The one-dimensional soft-Coulomb model of [Li–He]²⁺

Three electrons on a continuous line repel by w(r) = 1/√(r² + 0.25), in atomic units. Fixed nuclei of charges 3 and 2 at x = −2.5 and 2.5 attract each with v(x) = −3/√((x + 2.5)² + 0.25) − 2/√((x − 2.5)² + 0.25). E is the lowest doublet, and E′ the second doublet. Nuclear repulsion is not included.

Bounds, including those on v and orbital energies, are rounded outwards (lower ones down, upper ones up). Gaps come from the printed numbers.

Cutting the line at ±9 with Neumann conditions can only lower E, and v ≥ −0.634 outside. With one, two or three electrons out there, their repulsion dropped and the rest bounded as below, the energy is at least −7.940 − 0.634 = −8.574, −4.682 − 2 × 0.634 = −5.950 or −3 × 0.634 = −1.902. So a lower bound for |x| < 9 holds on the whole line, up to −8.574.

At the nuclei, v(−2.5) = −6 − 2/√25.25 = −6.398 and v(2.5) = −3/√25.25 − 4 = −4.597. Inside the cuts, orbitals 1 to 8 have energies of at least −4.682, −3.287, −2.466, −1.842, −1.542, −1.172, −0.904, −0.724. Dropping w gives E ≥ −2 × 4.682 − 3.287 = −12.651.

A preliminary trial state gives E ≤ −10.8. Bazley's inequality w ≥ P[P(w + c)⁻¹P]⁻¹P − c holds for any projection P and shift c > 0. If P keeps the orbital products with energy under the cutoff −10.8 + 3c, all others stay at or above −10.8, and a finite matrix gives the bound. Projected singly, the pairs in the orbitals (1,1,2), even or odd under exchange, would trade means for harmonic means:
pair | number | ⟨w⟩ | 1/⟨1/(w + 0.1)⟩ − 0.1
(1,1) even | 1 | 1.463 | 1.321
(1,2) odd | 1.5 | 0.206 − 9×10⁻⁶ ≈ 0.206 | 0.203
(1,2) even | 0.5 | 0.206 + 9×10⁻⁶ ≈ 0.206 | 0.203
First order is about −12.651 + 1.463 + 1.5 × 0.206 + 0.5 × 0.206 ≈ −10.776. The cutoff −10.5 keeps six doublets and gives −10.921. The best trial state's main configurations in the first eight orbitals have these uncertified weights.
orbitals | energy | in that matrix's lowest state | in the best trial state (hard-wall orbitals)
(1,1,2) | −2 × 4.682 − 3.287 = −12.651 | 0.9990 | 0.9879
(1,2,5) | −4.682 − 3.287 − 1.542 = −9.511 | left out | 0.0040
(2,3,3) | −3.287 − 2 × 2.466 = −8.219 | left out | 0.0021
(1,2,4) | −4.682 − 3.287 − 1.842 = −9.811 | left out | 0.0017
(1,1,4) | −2 × 4.682 − 1.842 = −11.206 | 0.0008 | 0.0008
(1,2,6) | −4.682 − 3.287 − 1.172 = −9.141 | left out | 0.0005
(1,2,8) | −4.682 − 3.287 − 0.724 = −8.693 | left out | 0.0005
all others | – | 0.0002 | 0.0025

Rayleigh–Ritz with walls at ±9 gives upper bounds, and gaps are relative to w's effect, 1.84.
c | cutoff | Neumann states | lower | upper | gap | time
0.1 | −10.5 | 6 | −10.93 | −10.77 | 8.7% | 40 ms
0.5 | −9.3 | 18 | −10.870 | −10.789 | 4.4% | 40 ms
1 | −7.8 | 53 | −10.839 | −10.804 | 1.9% | 60 ms
2 | −4.8 | 296 | −10.822 | −10.810 | 0.65% | 0.13 s
3 | −1.8 | 940 | −10.8173 | −10.8127 | 0.25% | 0.69 s
So −10.8173 ≤ E ≤ −10.8127. Removing electrons in turn (the least spin is lowest, by Lieb–Mattis) leaves [Li–He]³⁺ in [−7.93923, −7.93904], costing 2.87347 to 2.87826, then [Li–He]⁴⁺ in [−4.68118, −4.68117], costing 3.25786 to 3.25806.

The same method encloses the other state.
state | bound without w (inside the cuts) | main orbitals and weight | lower | upper | minus E
second doublet | −11.830 | (1,2,2), 97% | −9.5365 | −9.5334 | [1.2762, 1.2839]

Moving the two nuclei gives:
distance | nuclear repulsion | that plus E | E′ − E
4 | 6w(4) = 1.4884 | [−9.586, −9.574] | [1.2046, 1.2227]
4.5 | 6w(4.5) = 1.3252 | [−9.609, −9.597] | [1.2419, 1.2613]
5 | 6w(5) = 1.19404 | [−9.6233, −9.6186] | [1.2762, 1.2839]
5.5 | 6w(5.5) = 1.0864 | [−9.645, −9.633] | [1.2925, 1.3122]
6.5 | 6w(6.5) = 0.9204 | [−9.671, −9.658] | [1.319, 1.347]
The total falls at each step outwards.